Temple and Schur bounds for Cu₅ as a ring of 5 with second-neighbour bonds

All 5 sites are Cu²⁺ (s = 1/2). H = Σ J Sᵢ·Sⱼ over 10 bonds (model values, cm⁻¹):
J = 40 on 1–2, 1–5, 2–3, 3–4, 4–5
J = −10 on 1–3, 1–4, 2–4, 2–5, 3–5
Bound E(S), the lowest energy of total spin S, and find the ground state's spin.

Bounds are rounded outwards (lower ones down, upper ones up), and the squared elements w and the terms of Schur's sum are rounded up. Errors and differences come from the printed numbers.

With S(…) summing spins, H is H₀ = −10 S₁·S₄ + 40 S(1,4)·S₅ + 40 S₂·S₃ − 10 S(1,4,5)·S(2,3) plus V = 50 S₁·S₂ + 50 S₃·S₄. If S(1,4), S(1,4,5) and S(2,3) have spins a, b and c, H₀ has Kambe's levels ε = −25 a(a+1) + 25 b(b+1) + 25 c(c+1) − 5 S(S+1) − 37.5. Piece by piece,
  50 S₁·S₂ ≥ −50×(1/2)×(1/2 + 1) = −37.5
  50 S₃·S₄ ≥ −50×(1/2)×(1/2 + 1) = −37.5
So V ≥ −37.5 − 37.5 = −75.

By Weyl, a sector's nth level is at least its nth ε − 75; ρ is this bound for n = 2. Its first Kambe state has ⟨H⟩ = η ≥ E, where each bond of V adds J × projection factors × the dot product of the groups it joins. V's squared elements w to other states follow from 6j symbols, and only nonzero ones are listed. Temple gives E ≥ η − Σw/(ρ − η) if η < ρ. The Schur complement gives E ≥ L if L < ρ and Σ w/(ε − 75 − L) ≤ η − L.

S = 1/2, 5 multiplets: (a, b, c) = (1, 1/2, 0) at ε = −72.5, (0, 1/2, 0) at −22.5, (1, 1/2, 1) at −22.5, (0, 1/2, 1) at 27.5, …
  η = −72.5 + 0 + 0 = −72.5, and ρ = −97.5.
  To (0, 1/2, 1) at 27.5: w = (50 + 50)²×1/16 = 625
  Temple fails, as η ≥ ρ.
  Schur: L = −97.51 works, as 625/50.01 ≤ 12.498 ≤ 25.01. Only L < ρ stops L from rising, although V doesn't couple the first state to the second.

S = 3/2, 4 multiplets: (a, b, c) = (1, 1/2, 1) at ε = −37.5, (1, 3/2, 0) at −12.5, (0, 1/2, 1) at 12.5, (1, 3/2, 1) at 37.5.
  η = −37.5 + 50×(2/3)×(1/2)×(1/2) + 50×(1/2)×(2/3)×(1/2) = −125/6, between −20.834 and −20.833, and ρ = −87.5.
  To (1, 3/2, 1) at 37.5: w = (50 + 50)²×5/144 < 347.3
  Temple fails, as η ≥ ρ.
  Schur: L = −87.51 works, as 347.3/50.01 ≤ 6.945 ≤ 66.676. Only L < ρ stops L from rising, although V doesn't couple the first state to the second.

S = 5/2, 1 multiplet: (a, b, c) = (1, 3/2, 1) at ε = 12.5.
  η = 12.5 + 50×(1/3)×(1/2)×(3/2) + 50×(1/2)×(1/3)×(3/2) = 37.5, which is E.

Diagonalization certifies −78.4017 ≤ E(1/2) ≤ −78.4016. Errors from that upper end, relative to η − E ≈ −72.5 + 78.4016 = 5.9016, with Schur and Ritz keeping the lowest Kambe states exactly:
  Weyl: ≥ −147.5 (1171%)
  1 state: ≥ −97.51 (324%), ≤ −72.5 (100%)
  3 states: ≥ −87.96 (162%), ≤ −72.50 (100%)
  4 states: ≥ −83.32 (83%), ≤ −78.4016 (<0.01%)
Second-order perturbation theory, −72.5 − 625/100 ≈ −78.75, is too low by 5.9% of η − E.

That leaves S = 1/2 and 3/2 open. With every sector diagonalized, E(1/2) ≤ −78.4016 and any other spin has E ≥ −27.951, so 1/2 is lowest, by at least 50.4506 cm⁻¹.